A static Holstein distortion of the Hubbard model on the two-leg ladder at n = 1

Spin-½ electrons move on an infinite one-dimensional lattice with sites A and B in each cell. Each cell's bonds, with the far end's cell offset in brackets, are of two types:
  α (legs): A–A(1), B–B(1), with t = 1
  β (rungs): A–B, with t = 0.5
Each site has three bonds.

  H = −Σ_bonds t T_ij + Σ_sites (U/2) q_i²,

with T_ij = Σ_σ (c†_iσ c_jσ + h.c.) and q_i = n_i − 1. Here U = 4. There is n = 1 electron per site, and e is the ground-state energy per site. A static distortion adds u n_i to H on A, and subtracts it on B, at an elastic cost Ku² per site, with |u| ≤ 4. For which K does the minimum of Φ = e(u) + Ku² provably lie at u ≠ 0, and where?

Bounds on e, Φ and |u| are rounded outwards (lower ones down, upper ones up), and the limits on K down. Gaps come from the printed numbers.

Lower bounds come from Anderson's argument. In a symmetry-averaged state equivalent terms have equal means, so one cell of H − μ Σ q_i has the same mean as any cluster operator h with the same total coefficient for each type of term. That mean is at least the lowest level of h over all particle numbers. All sites are equivalent. At u ≠ 0 only the symmetries that keep the distortion count, so some types split. The coefficients are optimized on the sites A0 B0 A1 B1, and then on A0 B0 A1 B1 A2 B2 A3 B3, there with T_ij and S_i·S_j allowed on further pairs (S_i the spin at i), in 6 s a point. Sites are named by position, so B1 is site B of cell 1. Upper bounds are from matrix-product states of bond dimension up to 56. The gap between the two is given relative to the energy 0.597 that the undistorted trial state gains over uncorrelated sites, filled at random so as to minimize just the on-site terms. At u = 0 these have energy 0.

At u = 0, with sites numbered from 1 as listed, the coefficients on four sites round to
  h = −2(T_13 + T_24)/2 − 0.5(T_12 + T_34)/2 + 4(q_1² + q_2² + q_3² + q_4²)/4.
With 0, 1, 2, … electrons the lowest levels are about 4.00, 1.75, −0.24, −1.48, −2.478, −1.48, −0.24, 1.75, 4.00. The proved minimum gives e ≥ −2.4781/2 ≥ −1.240.

At u = 2, the coefficients on four sites, at μ = 0, round to
  h = −T_13 − T_24 − 0.5(T_12 + T_34)/2 + 2(q_1² + q_3²)/2 + 2(q_2² + q_4²)/2 + 2(q_1 + q_3)/2 − 2(q_2 + q_4)/2.
The levels are about 4.00, 0.97, −1.33, −2.27, −2.480, −2.27, −1.33, 0.97, 4.00. The proved minimum gives e ≥ −2.4799/2 ≥ −1.240.

The table's other lower bounds, including all those on 8 sites, come from separate certificates that are not shown. Unless stated otherwise, what follows uses the better lower bound in each row.
u | lower bound, 4 sites | lower bound, 8 sites | upper bound | gap
0 | −1.240 | −0.693 | −0.597 | 16%
0.25 | −1.240 | −0.694 | – | –
0.5 | −1.240 | −0.699 | −0.601 | 16%
1 | −1.240 | −0.728 | −0.626 | 17%
1.5 | −1.240 | −0.807 | −0.704 | 17%
2 | −1.240 | −0.940 | −0.844 | 16%
2.5 | −1.296 | −1.151 | −1.044 | 18%
3 | −1.534 | −1.388 | −1.303 | 14%
4 | −2.062 | −2.062 | – | –

The lattice distorts if some trial state has Φ below the lower bound at u = 0:
  u = 0.5: −0.601 is too high
  u = 1: −0.626 is too high
  u = 1.5: (−0.693 + 0.704)/1.5² proves it for K < 0.004
  u = 2: (−0.693 + 0.844)/2² proves it for K < 0.037
  u = 2.5: (−0.693 + 1.044)/2.5² proves it for K < 0.056
  u = 3: (−0.693 + 1.303)/3² proves it for K < 0.067
So u ≠ 0 for every K < 0.067. The bound from four sites would reach K < 0.007. If the trial energy at u = 0 were exact, the limit would be 0.078.

A symmetry reverses u, and e is concave in u since H is linear in it. So between grid points e lies above the chords of the lower bounds. At K = 0.054 the best trial state has Φ ≤ −1.303 + 0.054 × 3² ≤ −0.817.
range of u | slope of the chord | Φ is at least | verdict
0 to 0.25 | −0.004 | −0.694 | excluded
0.25 to 0.5 | −0.02 | −0.691 | excluded
0.5 to 1 | −0.058 | −0.686 | excluded
1 to 1.5 | −0.158 | −0.686 | excluded
1.5 to 2 | −0.266 | −0.724 | excluded
2 to 2.5 | −0.422 | −0.814 | excluded
2.5 to 3 | −0.474 | −0.902 | possible
3 to 4 | −0.674 | −1.198 | possible
Solving for the crossings, and rounding outwards, leaves 2.51 ≤ |u| ≤ 4.

At K = 0.037, u = 3 gives Φ ≤ −0.970, which leaves 2.67 ≤ |u| ≤ 4. At K = 0.1, u = 0 gives Φ ≤ −0.597, which leaves |u| ≤ 1.39. At K = 0.3, u = 0 gives Φ ≤ −0.597, which leaves |u| ≤ 0.6.